Two-electron density-matrix bounds for RbF at 3.3 Å, (8e, 8o)

The bond is stretched from 2.30 to 3.3 Å. H is the Coulomb Hamiltonian of 8 electrons in the 8 natural orbitals of a ¹A₁ CASSCF/def2-TZVP (core potential on Rb) solution, with 5 inner orbitals (3 a₁, 1 b₁, 1 b₂) kept full. This finite model is defined by its integrals in double precision, and its lower bounds say nothing about the continuum.

Orbitals (C2v labels; outer means beyond the valence shells):
1 (a₁): F 2sσ
2 (b₁), 3 (b₂): F 2pπ
4 (a₁): F 2pσ
5 (a₁): outer F pσ
6 (b₁), 7 (b₂): outer F pπ
8 (a₁): outer F sσ

The determinant Φ with occupations |22220000⟩ lies at −123.2750 hartree. E is H's lowest singlet eigenvalue, in millihartree (mEh) from there, and −E will be called the correlation energy. How closely does each positivity condition bound E, and what does it forbid?

Energy bounds are rounded outwards (lower ones down, upper ones up). The gaps and percentages that follow come from the printed numbers, and are rounded down where marked ≥.

⟨H⟩ is linear in the one- and two-electron density matrices (the moments), so its minimum under conditions that every state obeys is a lower bound, here certified in interval arithmetic. The minimizing moments are called the optimum. With annihilators a, occupations n = a†a and their total N, ⟨B†B⟩ ≥ 0 for any linear combination B of monomials aa (D), a†a† (Q) or a†a (G). For aaa (T1) or a†aa (T2), the three-electron terms cancel in ⟨B†B + BB†⟩ ≥ 0. The moments are spin-invariant, and obey the sum rules ⟨X(N − 8)⟩ = ⟨XS_z⟩ = 0 for X = 1 or a†a. So the 8 electrons form 10 singlet and 18 triplet pairs, as do the 8 holes. The 352 distinct moments fill blocks of these sizes.
operators | A₁ | A₂ | B₁ | B₂
D, Q, spin 0 | 16 | 4 | 8 | 8
D, Q, spin 1 | 8 | 4 | 8 | 8
G, spin 0 | 24 | 8 | 16 | 16
G, spin 1 | 24 | 8 | 16 | 16
T1, spin 1/2 | 52 | 32 | 42 | 42
T1, spin 3/2 | 12 | 16 | 14 | 14
T2, spin 1/2 | 160 | 96 | 128 | 128
T2, spin 3/2 | 64 | 48 | 56 | 56

H couples Φ by V = 305 mEh to a function with occupations |21211100⟩ that lies Δ = 2977 above it, so those two alone reach about Δ/2 − √(V² + Δ²/4) = −31. Full CI (492 ¹A₁ functions) gives a state Ψ with the leading weights |22220000⟩ 0.963, |21211100⟩ 0.0054, |22111010⟩ 0.0054, |21120110⟩ 0.0051, |22202000⟩ 0.0037, |20220200⟩ 0.0032 and occupations 1.989, 1.979, 1.979, 1.977, 0.023, 0.021, 0.021, 0.012. Ψ proves E ≤ −152.268 and is numerically exact, so a lower bound's gap to that is its own slack. Among cheaper upper bounds, CISD (51 functions) gives −144.9, CISDT (159 functions) gives −145.0 and CISDTQ (333 functions) gives −152.096.

In the ladder, Pauli caps each spin orbital at one electron. An eigenvalue is the least value of a condition's mean square over B with coefficients of norm 1, and the last column has those below −10⁻⁵ of the next two conditions, at each optimum.
conditions | E ≥ | gap | gap over −E | seconds | eigenvalues
D | −5476 | 5323.732 | 3496% | 0.04 | Q −1.8, G −4.6
D+Pauli | −3209 | 3056.732 | 2007% | 0.04 | Q −1.0, G −3.2
DQ | −1201 | 1048.732 | 689% | 0.04 | G −1.5, T1 −0.21
DG | −166.25 | 13.982 | 9.2% | 0.08 | Q −0.020, T1 −0.016
DQG | −160.52 | 8.252 | 5.4% | 0.1 | T1 −0.0035, T2 −0.0053
DQG+T1 | −155.59 | 3.322 | 2.2% | 0.2 | T2 −0.00075
DQG+T2 | −152.633 | 0.365 | 0.24% | 1.2 | –
DQG+T1+T2 | −152.633 | 0.365 | 0.24% | 1.4 | –

D alone lets orbital 1 [F 2sσ] hold 3.87 electrons, and Pauli closes 43% of the D gap.

The D+Pauli optimum violates Q, for example on orbitals 1 [F 2sσ] and 4 [F 2pσ]. Take B₁ = a†₁↑a†₁↓ and B₂ = a†₄↑a†₄↓.
rounded mean of | Ψ | D+Pauli
B₁†B₁ = (1−n₁↑)(1−n₁↓) = 1 − n₁↑ − n₁↓ + n₁↑n₁↓ | 0.001 | 1.430
B₂†B₂ = (1−n₄↑)(1−n₄↓) = 1 − n₄↑ − n₄↓ + n₄↑n₄↓ | 0.004 | 1.428
B₁†B₂ = a₁↓a₁↑a†₄↑a†₄↓ = a†₄↑a†₄↓a₁↓a₁↑ | 0.001 | −2.428
In the last column the cross term's size exceeds the Cauchy–Schwarz limit √(1.430×1.428) = 1.429. For B = B₁ + B₂, ⟨B†B⟩ = 1.430 + 1.428 − 2×2.428 = −1.998, against 0.007 in Ψ. In all, Q closes 66% of the D+Pauli gap. Imposing this 2×2 block alone gives E ≥ −3115, or 4.7% of the gain from Q. All of Q on these 2 orbitals gives E ≥ −2898, or 15% of that gain.

The DQ optimum violates G, for example on orbital 1 [F 2sσ]. For B = a†₁↑a₁↓, B†B = (1−n₁↑)n₁↓ = n₁↓ − n₁↑n₁↓ has the mean 0.004 in Ψ, but −0.039 in that optimum. In all, G closes 99.2% of the DQ gap. Imposing this inequality alone gives E ≥ −1195, or 0.6% of the gain from G.

The DG optimum violates Q, for example on orbitals 4 [F 2pσ] and 5 [outer F pσ]. Take B₁ = a†₅↑a†₅↓ and B₂ = a†₄↑a†₄↓.
rounded mean of | Ψ | DG
B₁†B₁ = (1−n₅↑)(1−n₅↓) = 1 − n₅↑ − n₅↓ + n₅↑n₅↓ | 0.9817 | 0.9824
B₂†B₂ = (1−n₄↑)(1−n₄↓) = 1 − n₄↑ − n₄↓ + n₄↑n₄↓ | 0.0043 | 0.0035
B₁†B₂ = a₅↓a₅↑a†₄↑a†₄↓ = a†₄↑a†₄↓a₅↓a₅↑ | −0.0618 | −0.0704
In the last column the cross term's size exceeds the Cauchy–Schwarz limit √(0.9824×0.0035) = 0.0586. For B = B₁ + 11B₂, ⟨B†B⟩ = 0.9824 + 121×0.0035 − 22×0.0704 = −0.1429, against 0.1424 in Ψ. In all, Q closes 41% of the DG gap. Imposing this 2×2 block alone gives E ≥ −166.14, or 1.9% of the gain from Q. All of Q on these 2 orbitals gives E ≥ −166.14, or 1.9% of that gain.

The DQG optimum violates T1, for example on orbitals 1 [F 2sσ], 4 [F 2pσ] and 5 [outer F pσ]. Take B₁ = a₄↑a₁↓a₁↑ and B₂ = a₅↓a₅↑a₄↑ (braces are anticommutators).
rounded mean of | Ψ | DQG
{B₁†, B₁} = n₁↑n₁↓n₄↑ + (1−n₁↑)(1−n₁↓)(1−n₄↑) = 1 − n₁↑ − n₁↓ − n₄↑ + n₁↑n₁↓ + n₁↑n₄↑ + n₁↓n₄↑ | 0.9806 | 0.9811
{B₂†, B₂} = n₄↑n₅↑n₅↓ + (1−n₄↑)(1−n₅↑)(1−n₅↓) | 0.0005 | 0.0000
{B₁†, B₂} = [n₄↑ + (1−n₄↑)]a†₁↑a†₁↓a₅↓a₅↑ = a†₁↑a†₁↓a₅↓a₅↑ | −0.0110 | −0.0235
In the last column B₂ has a mean square of about zero, which by Cauchy–Schwarz leaves no room for such a cross term. For B = B₁ + 26B₂, ⟨B†B + BB†⟩ = 0.9811 + 676×0.0000 − 52×0.0235 = −0.2409, against 0.7466 in Ψ. In all, T1 closes 60% of the DQG gap. Imposing this 2×2 block alone gains next to nothing. All of T1 on these 3 orbitals gains next to nothing.

The DQG optimum violates T2, for example on orbitals 1 [F 2sσ], 2 [F 2pπ], 6 [outer F pπ] and 8 [outer F sσ]. Take B₁ = a†₁↓a₈↑a₆↑, B₂ = a†₈↓a₆↑a₁↑ and B₃ = a†₈↓a₈↑a₂↑.
rounded mean of | Ψ | DQG
{B₁†, B₁} = (1−n₁↓)n₆↑n₈↑ + n₁↓(1−n₆↑)(1−n₈↑) = n₁↓ − n₁↓n₆↑ − n₁↓n₈↑ + n₆↑n₈↑ | 0.9812 | 0.9822
{B₂†, B₂} = n₁↑n₆↑(1−n₈↓) + (1−n₁↑)(1−n₆↑)n₈↓ | 0.0099 | 0.0078
{B₃†, B₃} = n₂↑n₈↑(1−n₈↓) + (1−n₂↑)(1−n₈↑)n₈↓ | 0.0048 | 0.0052
{B₁†, B₂} = [n₆↑ + (1−n₆↑)]a†₈↑a†₈↓a₁↓a₁↑ = a†₈↑a†₈↓a₁↓a₁↑ | −0.0244 | −0.0010
{B₁†, B₃} = [n₈↑ + (1−n₈↑)]a†₆↑a†₈↓a₂↑a₁↓ = a†₆↑a†₈↓a₂↑a₁↓ | −0.0314 | −0.0402
{B₂†, B₃} = [(1−n₈↓) + n₈↓]a†₁↑a†₆↑a₈↑a₂↑ = a†₁↑a†₆↑a₈↑a₂↑ | 0.0060 | 0.0063
For B = B₁ − 11B₂ + 16B₃, the last column gives ⟨B†B + BB†⟩ = 0.9822 + 121×0.0078 + 256×0.0052 + 22×0.0010 − 32×0.0402 − 352×0.0063 = −0.2248, against 0.8279 in Ψ. In all, T2 closes 96% of the DQG gap. Imposing this 3×3 block alone gives E ≥ −160.41, or 1.4% of the gain from T2. All of T2 on these 4 orbitals gives E ≥ −158.75, or 22% of that gain.

T2 closes 89% of the DQG+T1 gap. Its eigenvalue −0.00075 at that optimum belongs to B = 0.34 a†₅↑a₈↑a₄↑ + 0.32 a†₆↑a₈↑a₂↑ − 0.32 a†₇↑a₈↑a₃↑ + 0.21 a†₅↓a₈↑a₄↓ − 0.21 a†₂↑a₆↑a₁↑ + …

The optima's moments, here and above, are uncertified. In this selection, n with no arrow counts both spins, and S is an orbital's spin.
rounded mean of | Ψ | DQG+T1+T2 | DQG+T1 | DQG | DQ
n₁ | 1.989 | 1.989 | 1.989 | 1.987 | 1.829
n₂, n₃ | 1.979 | 1.978 | 1.977 | 1.978 | 1.830
n₄ | 1.977 | 1.977 | 1.976 | 1.976 | 1.830
n₅ | 0.023 | 0.023 | 0.024 | 0.024 | 0.170
n₆, n₇ | 0.021 | 0.021 | 0.022 | 0.022 | 0.170
n₈ | 0.012 | 0.012 | 0.012 | 0.014 | 0.171
a†₅↑a†₅↓a₄↓a₄↑ | −0.062 | −0.062 | −0.064 | −0.061 | −0.297
a†₆↑a†₆↓a₂↓a₂↑ | −0.058 | −0.058 | −0.059 | −0.055 | −0.301
a†₈↑a†₈↓a₁↓a₁↑ | −0.024 | −0.024 | −0.022 | −0.001 | −0.331
S₄·S₅ | −0.009 | −0.009 | −0.009 | −0.009 | 0.000
S₂·S₆ | −0.009 | −0.009 | −0.009 | −0.009 | 0.000

So −152.633 ≤ E ≤ −152.268. CISD provably holds at least 144.9/160.52 ≥ 90.2% of the correlation energy by DQG, and 144.9/152.633 ≥ 94.9% by DQG+T1+T2.